Ising model on the rectangular lattice: how to share the energy among clusters

The infinite rectangular lattice consists of the integer points (x, y), with metric R² = x² + 2y². Each site has a spin σ = ±1, and H = Σ J σᵢσⱼ − Σ h σᵢ, counting each pair once, with couplings labelled by symmetry class.

class | R² | example | pairs per site
1 | 1 | (0,0) to (1,0) | 1
2 | 2 | (0,0) to (0,1) | 1
3 | 3 | (0,0) to (1,1) | 2
4 | 4 | (0,0) to (2,0) | 1

Bound the ground-state energy per site, E₀, for (J₁, J₂, J₃, J₄, h) = (8, 2, 1, 1, 10), (10, 5, 3, 2, 11) and (12, 5, 2, −3, 30).

With spatial averages M = ⟨σ⟩ and C = ⟨σᵢσⱼ⟩, the energy per site is E = J₁C₁ + J₂C₂ + 2J₃C₃ + J₄C₄ − hM. If a cluster's energy ε averages to E over its symmetry images, then E₀ ≥ min ε. Equal shares divide each coefficient by the number of such terms in the cluster. Optimized shares, from a linear program, move weight between terms that are congruent under the lattice's symmetries. Consistent marginals also allow differences of congruent products that are not in H, which average to zero too. Every bound is checked exactly on all states. The clusters need not be nested, and a site's letter also stands for its value.

sites | cluster | terms in M, C₁, C₂, C₃, C₄ | states up to symmetry
5 | a (0,−1), b (−1,0), c (0,0), d (1,0), e (0,1) | 5, 2, 2, 4, 1 | 18
6 | a (0,0), b (1,0), c (2,0), d (0,1), e (1,1), f (2,1) | 6, 4, 3, 4, 2 | 24
8 | a (−1,0), b (0,0), c (1,0), d (2,0), e (−1,1), f (0,1), g (1,1), k (2,1) | 8, 6, 4, 6, 4 | 76
10 | a (−1,0), b (0,0), c (1,0), d (2,0), e (3,0), f (−1,1), g (0,1), k (1,1), l (2,1), m (3,1) | 10, 8, 5, 8, 6 | 288
12 | a (−2,0), b (−1,0), c (0,0), d (1,0), e (2,0), f (3,0), g (−2,1), k (−1,1), l (0,1), m (1,1), o (2,1), p (3,1) | 12, 10, 6, 10, 8 | 1072

The 6-site cluster can be checked by hand. The table below lists its states up to symmetry, with their sums of the terms in M, C₁, C₂, C₃, C₄, and their energies.
For (8, 2, 1, 1, 10), equal shares for (M, C₁, C₂, C₃, C₄) are (−5/3, 2, 2/3, 1/2, 1/2), which gives ε₁ ≥ −31/3. Adding (5/12)(a + c + d + f) − (5/6)(b + e), which averages to 0, gives ε₁′ ≥ −7.
For (10, 5, 3, 2, 11), equal shares are (−11/6, 5/2, 5/3, 3/2, 1), which gives ε₂ ≥ −38/3. Adding (11/24)(a + c + d + f) − (11/12)(b + e) − (1/24)(ad + cf) + (1/12)be, which averages to 0, gives ε₂′ ≥ −9.
For (12, 5, 2, −3, 30), equal shares are (−5, 3, 5/3, 1, −3/2), which gives ε₃ ≥ −24. Adding (3/4)(a + c + d + f) − (3/2)(b + e) + (1/12)(ad + cf) − (1/6)be, which averages to 0, gives ε₃′ ≥ −18.

abcdef | sums of its terms | 6ε₁ | 6ε₁′ | 6ε₂ | 2ε₂′ | 6ε₃ | ε₃′
++++++ | 6, 4, 3, 4, 2 | 18 | 18 | 72 | 24 | −72 | −12
+++++− | 4, 2, 1, 2, 0 | −6 | −11 | 14 | 3 | −62 | −12
++++−+ | 4, 0, 1, 0, 2 | −30 | −20 | −22 | −4 | −128 | −18
++++−− | 2, 2, −1, −2, 0 | −6 | −1 | −20 | −5 | −46 | −6
+++−+− | 2, 0, −1, 0, 2 | −18 | −28 | −20 | −10 | −88 | −18
+++−−− | 0, 4, −3, −4, 2 | 30 | 30 | 6 | 2 | 0 | 0
++−++− | 2, 0, 3, 0, −2 | −14 | −24 | −4 | −5 | −12 | −5
++−+−+ | 2, −2, −1, 2, 0 | −42 | −37 | −44 | −13 | −94 | −14
++−+−− | 0, 0, 1, 0, −2 | −2 | −2 | −2 | −1 | 28 | 5
++−−++ | 2, 0, −1, 0, −2 | −30 | −40 | −44 | −18 | −52 | −12
++−−+− | 0, −2, 1, −2, 0 | −26 | −41 | −38 | −18 | −38 | −11
++−−−+ | 0, 0, −3, 0, −2 | −18 | −18 | −42 | −14 | −12 | −2
++−−−− | −2, 2, −1, −2, 0 | 34 | 29 | 24 | 6 | 74 | 11
+−++−+ | 2, −4, 3, −4, 2 | −62 | −42 | −76 | −18 | −144 | −18
+−++−− | 0, −2, 1, −2, 0 | −26 | −11 | −38 | −7 | −38 | −2
+−+−+− | 0, −4, −3, 4, 2 | −42 | −42 | −42 | −14 | −96 | −16
+−+−−− | −2, 0, −1, 0, 2 | 22 | 32 | 24 | 12 | 32 | 8
+−−+−− | −2, 0, 3, 0, −2 | 26 | 36 | 40 | 17 | 108 | 21
+−−−+− | −2, −2, −1, 2, 0 | −2 | −7 | 0 | −2 | 26 | 3
+−−−−+ | −2, 0, −1, 0, −2 | 10 | 20 | 0 | 4 | 68 | 14
+−−−−− | −4, 2, 1, 2, 0 | 74 | 79 | 102 | 36 | 178 | 31
−+−−+− | −2, −4, 3, −4, 2 | −22 | −42 | −32 | −18 | −24 | −10
−+−−−− | −4, 0, 1, 0, 2 | 50 | 40 | 66 | 18 | 112 | 16
−−−−−− | −6, 4, 3, 4, 2 | 138 | 138 | 204 | 68 | 288 | 48

For (8, 2, 1, 1, 10), take σ = −1 only where x + y ≡ 0 mod 2 (2-site cell). Its moments (M, C₁, C₂, C₃, C₄) are (0, −1, −1, 1, 1), so E₀ ≤ −7. The table gives a lowest state of each cluster under equal shares, and its lower bounds. Gaps, in brackets, are relative to the ordering energy (a uniformly random configuration’s energy minus this one’s), 7. Consistent marginals gain nothing over optimized shares on these clusters.

sites | lowest state | equal | optimized
5 | ++−++ | −13 (86%) | −37/5 (5.7%)
6 | +−++−+ | −31/3 (48%) | −7
8 | ++−+−+−+ | −23/3 (9.5%) | −7
10 | +−+−++−+−+ | −9 (29%) | −7
12 | ++−+−++−++−+ | −457/60 (8.8%) | −7

So E₀ = −7. On 5 sites equal shares pick ++−++, which, averaged over the cluster's symmetries, gives ⟨c⟩ = −1 but ⟨a⟩ = 1, although these are congruent.

For (10, 5, 3, 2, 11), take σ = −1 only where x ≡ 0 mod 2 (2-site cell). Its moments are (0, −1, 1, −1, 1), so E₀ ≤ −9. Gaps, in brackets, are relative to the ordering energy, 9. Consistent marginals gain nothing over optimized shares on these clusters.

sites | lowest state | equal | optimized
5 | ++−++ | −68/5 (51%) | −48/5 (6.7%)
6 | +−++−+ | −38/3 (41%) | −9
8 | ++−+−+−+ | −119/12 (10%) | −9
10 | +−+−++−+−+ | −56/5 (24%) | −9
12 | ++−+−+−+−+−+ | −49/5 (8.9%) | −9

So E₀ = −9.

For (12, 5, 2, −3, 30), take σ = −1 only where 2x + y ≡ 0 mod 4 (4-site cell). Its moments are (1/2, 0, 0, 0, 1), so E₀ ≤ −18. Gaps, in brackets, are relative to the ordering energy, 18. Consistent marginals gain nothing over optimized shares on these clusters. An entry “same” repeats the bound to its left.

sites | lowest state | equal | optimized
5 | ++−++ | −34 (89%) | −20 (11%)
6 | +−++−+ | −24 (33%) | −18
8 | +++++−+− | −18 | same
10 | ++++++−+−+ | −20 (11%) | −18
12 | ++++−++−+−++ | −181/10 (0.56%) | −18

So E₀ = −18.

The linear programs for the two largest clusters took 0.2 s on 10 sites and 1 s on 12 sites.